Borromean windows of AAABC and its parts, in Gaussian wells

Particles move in the three-dimensional continuum at zero total momentum, with H = Σkᵢpᵢ² + gΣxᵢⱼ v(rᵢⱼ), p = −i∇ and v(r) = −exp(−r²). Here k = ħ²/2m is 1 for A, 1 for B and 1/2 for C, and x is 0.8 for AA, 1 for AB, 0.52 for AC and 0 for BC. Like particles are bosons. For AAA, AAB, AAC, ABC, AAAB, AAAC, AABC and AAABC, numbered as written, bound the critical g above which H has negative spectrum. Which can be bound while none of their parts is?

Bounds are rounded outwards (lower ones down, upper ones up), which can only narrow a proved window. The table's ratios come from the printed bounds, and are also rounded outwards.

Counting nodes at zero energy shows that p² + gv first binds at g₀ ∈ [2.684, 2.6841]. So a pair binds at g₀(kᵢ + kⱼ)/x, which is in [6.710, 6.711] for AA, [5.368, 5.369] for AB and [7.742, 7.743] for AC.
If the kinetic energy T is at least Σaᵢⱼpᵢⱼ², with each pᵢⱼ conjugate to rᵢⱼ, then H ≥ 0 for g ≤ g₀ min(a/x). The naive shares (kᵢ + kⱼ)/(number of bodies − 1) drop each pair's overall motion, and Hall and Post's (kᵢ + kⱼ)(mᵢ + mⱼ)/Σm do not. Better still, take a simplex with squared edges Dᵢⱼ, put (Dⱼₗ − Dᵢₗ)/2Dᵢⱼ of each spectator's pₗ into pᵢⱼ, match T whenever pᵢ = −pⱼ and the rest vanish, and tune D until a is nearly proportional to x. Shares and their equations are exact rationals, used unrounded, and decimals of a/x are rounded down. In the other direction, a trial state has negative energy above g = ⟨T⟩/⟨−Σxv⟩.

AAA. For AA, the naive a/x = 5/4 gives 3.355, and Hall and Post's 5/3 gives 4.473. A Gaussian with ⟨r²⟩ ≈ 3.00 has ⟨T⟩ ≤ 3.001 and ⟨Σxv⟩ ≤ −0.4618, so its energy is negative from g = 6.499.

AAB. For AA and AB, the naive a/x = (5/4, 1) gives 2.684, and Hall and Post's (5/3, 4/3) gives 3.578. Edges D₁₂ = 23 and D₁₃ = 21 give p₁₂ = (p₁ − p₂)/2 and p₁₃ = (p₁ − p₃)/2 − (1/21)p₂. Matching needs
a₁₂ + 0.5998 a₁₃ ≈ 2
(1/4) a₁₂ + 1.2046 a₁₃ ≈ 2
so T ≈ 1.147 p₁₂² + 1.422 (p₁₃² + p₂₃²). Now a/x ≥ (1.433, 1.422), and nothing binds up to 3.816. A Gaussian with ⟨r²⟩ ≈ (3.19, 2.93) has ⟨T⟩ ≤ 2.991 and ⟨Σxv⟩ ≤ −0.5382, so its energy is negative from g = 5.558.

AAC. For AA and AC, the naive a/x = (5/4, 1.442) gives 3.355, and Hall and Post's (5/4, 2.163) gives 3.355. Edges D₁₂ = 13 and D₁₃ = 12 give p₁₂ = (p₁ − p₂)/2 and p₁₃ = (p₁ − p₃)/2 − (1/24)p₂. Matching needs
a₁₂ + (169/288) a₁₃ = 2
(1/4) a₁₂ + (697/576) a₁₃ = 3/2
so T = (1774/1225) p₁₂² + (1152/1225) (p₁₃² + p₂₃²). Now a/x ≥ (1.810, 1.808), and nothing binds up to 4.852. A Gaussian with ⟨r²⟩ ≈ (3.12, 2.92) has ⟨T⟩ ≤ 2.495 and ⟨Σxv⟩ ≤ −0.3537, so its energy is negative from g = 7.055.

ABC. For AB and AC, the naive a/x = (1, 1.442) gives 2.684, and Hall and Post's (1, 2.163) gives 2.684. Edges D₁₂ = 41, D₁₃ = 402 and D₂₃ = 404 give p₁₂ = (p₁ − p₂)/2 + (1/41)p₃, p₁₃ = (p₁ − p₃)/2 + (121/268)p₂ and p₂₃ = (p₂ − p₃)/2 + (361/808)p₁. Matching needs
a₁₂ + 0.0024 a₁₃ + 0.0028 a₂₃ ≈ 2
0.2262 a₁₂ + a₁₃ + 0.8964 a₂₃ ≈ 1.5
0.2750 a₁₂ + 0.9053 a₁₃ + a₂₃ ≈ 1.5
so T ≈ 1.998 p₁₂² + 1.040 p₁₃² + 0.009443 p₂₃². Now a/x ≥ (1.997, 1.999), and nothing binds up to 5.359. A Gaussian with ⟨r²⟩ ≈ (2.65, 5.70, 6.24) has ⟨T⟩ ≤ 2.136 and ⟨Σxv⟩ ≤ −0.2670, so its energy is negative from g = 8.000.

AAAB. For AA and AB, the naive a/x = (5/6, 2/3) gives 1.789, and Hall and Post's (5/4, 1) gives 2.684. Edges D₁₂ = 11 and D₁₄ = 10 give p₁₂ = (p₁ − p₂)/2 and p₁₄ = (p₁ − p₄)/2 − (1/20)(p₂ + p₃). Matching needs
(3/2) a₁₂ + (121/200) a₁₄ = 2
(1/2) a₁₂ + (281/200) a₁₄ = 2
so T = (320/361) (p₁₂² + p₁₃² + p₂₃²) + (400/361) (p₁₄² + p₂₄² + p₃₄²). Now a/x ≥ (1.108, 1.108), and nothing binds up to 2.973. A Gaussian with ⟨r²⟩ ≈ (3.15, 2.89) has ⟨T⟩ ≤ 4.483 and ⟨Σxv⟩ ≤ −1.037, so its energy is negative from g = 4.324.

AAAC. For AA and AC, the naive a/x = (5/6, 25/26) gives 2.236, and Hall and Post's (1, 45/26) gives 2.684. Edges D₁₂ = 23 and D₁₄ = 21 give p₁₂ = (p₁ − p₂)/2 and p₁₄ = (p₁ − p₄)/2 − (1/21)(p₂ + p₃). Matching needs
(3/2) a₁₂ + (529/882) a₁₄ = 2
(1/2) a₁₂ + (1243/882) a₁₄ = 3/2
so T = (677/640) (p₁₂² + p₁₃² + p₂₃²) + (441/640) (p₁₄² + p₂₄² + p₃₄²). Now a/x ≥ (1.322, 1.325), and nothing binds up to 3.548. A Gaussian with ⟨r²⟩ ≈ (3.10, 2.87) has ⟨T⟩ ≤ 3.928 and ⟨Σxv⟩ ≤ −0.7612, so its energy is negative from g = 5.161.

AABC. For AA, AB and AC, the naive a/x = (5/6, 2/3, 25/26) gives 1.789, and Hall and Post's (1, 4/5, 45/26) gives 2.147. Edges D₁₂ = 32, D₁₃ = 31, D₁₄ = 42 and D₃₄ = 46 give p₁₂ = (p₁ − p₂)/2, p₁₃ = (p₁ − p₃)/2 − (1/62)p₂ + (2/31)p₄, p₁₄ = (p₁ − p₄)/2 + (5/42)p₂ + (5/28)p₃ and p₃₄ = (p₃ − p₄)/2 + (11/92)(p₁ + p₂). Matching needs
a₁₂ + 0.5328 a₁₃ + 0.2902 a₁₄ ≈ 2
(1/4) a₁₂ + 1.2341 a₁₃ + 0.1069 a₁₄ + 0.1447 a₃₄ ≈ 2
(1/4) a₁₂ + 0.1961 a₁₃ + 1.3832 a₁₄ + 0.3839 a₃₄ ≈ 1.5
0.6374 a₁₃ + 0.9209 a₁₄ + a₃₄ ≈ 1.5
so T ≈ 1.083 p₁₂² + 1.340 (p₁₃² + p₂₃²) + 0.6976 (p₁₄² + p₂₄²) + 0.003276 p₃₄². Now a/x ≥ (1.354, 1.340, 1.341), and nothing binds up to 3.596. A Gaussian with ⟨r²⟩ ≈ (2.90, 2.85, 3.51, 3.93) has ⟨T⟩ ≤ 3.854 and ⟨Σxv⟩ ≤ −0.7342, so its energy is negative from g = 5.250.

AAABC. For AA, AB and AC, the naive a/x = (5/8, 1/2, 0.7211) gives 1.342, and Hall and Post's (5/6, 2/3, 1.442) gives 1.789. Edges D₁₂ = 52, D₁₄ = 50, D₁₅ = 58 and D₄₅ = 62 give p₁₂ = (p₁ − p₂)/2, p₁₄ = (p₁ − p₄)/2 − (1/50)(p₂ + p₃) + (1/25)p₅, p₁₅ = (p₁ − p₅)/2 + (3/58)(p₂ + p₃) + (3/29)p₄ and p₄₅ = (p₄ − p₅)/2 + (2/31)(p₁ + p₂ + p₃). Matching needs
(3/2) a₁₂ + 0.5408 a₁₄ + 0.4019 a₁₅ ≈ 2
(1/2) a₁₂ + 1.4608 a₁₄ + 0.1626 a₁₅ + 0.1896 a₄₅ ≈ 2
(1/2) a₁₂ + 0.2188 a₁₄ + 1.6088 a₁₅ + 0.3187 a₄₅ ≈ 1.5
0.8748 a₁₄ + 1.0924 a₁₅ + a₄₅ ≈ 1.5
so T ≈ 0.8201 (p₁₂² + p₁₃² + p₂₃²) + 1.027 (p₁₄² + p₂₄² + p₃₄²) + 0.5343 (p₁₅² + p₂₅² + p₃₅²) + 0.01830 p₄₅². Now a/x ≥ (1.025, 1.026, 1.027), and nothing binds up to 2.751. A Gaussian with ⟨r²⟩ ≈ (2.98, 2.90, 3.26, 3.53) has ⟨T⟩ ≤ 5.362 and ⟨Σxv⟩ ≤ −1.337, so its energy is negative from g = 4.011.

Sums of correlated Gaussians (their number and time in brackets) give upper bounds. A cluster also has negative spectrum once any part of it does, which gives the better upper bound 5.369 for ABC (from AB). The last column is the critical g relative to the g at which one of the cluster's pairs first binds, so it is at most 1.
cluster | critical g ≥ | ≤, small basis | ≤, large basis | ratio
AAA | 4.473 | 5.332 (8, 0.2 s) | 5.327 (32, 2.6 s) | [0.666, 0.794]
AAB | 3.816 | 4.569 (8, 0.2 s) | 4.544 (32, 1.2 s) | [0.710, 0.847]
AAC | 4.852 | 5.808 (8, 0.1 s) | 5.778 (32, 1.0 s) | [0.722, 0.862]
ABC | 5.359 | 5.400 (8, 0.1 s) | 5.374 (32, 0.7 s) | [0.998, 1.000]
AAAB | 2.973 | 3.768 (6, 0.3 s) | 3.748 (28, 3.6 s) | [0.553, 0.699]
AAAC | 3.548 | 4.507 (6, 0.3 s) | 4.481 (28, 3.9 s) | [0.528, 0.668]
AABC | 3.596 | 4.480 (10, 0.3 s) | 4.441 (48, 5.2 s) | [0.669, 0.828]
AAABC | 2.751 | 3.585 (6, 0.4 s) | 3.553 (28, 7.8 s) | [0.512, 0.662]
AAA is bound with no bound part for 5.327 < g ≤ 6.710. AAB is bound with no bound part for 4.544 < g ≤ 5.368. AAC is bound with no bound part for 5.778 < g ≤ 6.710. For ABC no window below the pair's 5.368 is proved. AAAB is bound with no bound part for 3.748 < g ≤ 3.816. AAAC has negative spectrum before any pair does, but AAA is only excluded up to 4.473, so which of them binds first is undecided. AABC has negative spectrum before any pair does, but AAB is only excluded up to 3.816, so which of them binds first is undecided. AAABC has negative spectrum before any pair does, but AAAB is only excluded up to 2.973, so which of them binds first is undecided.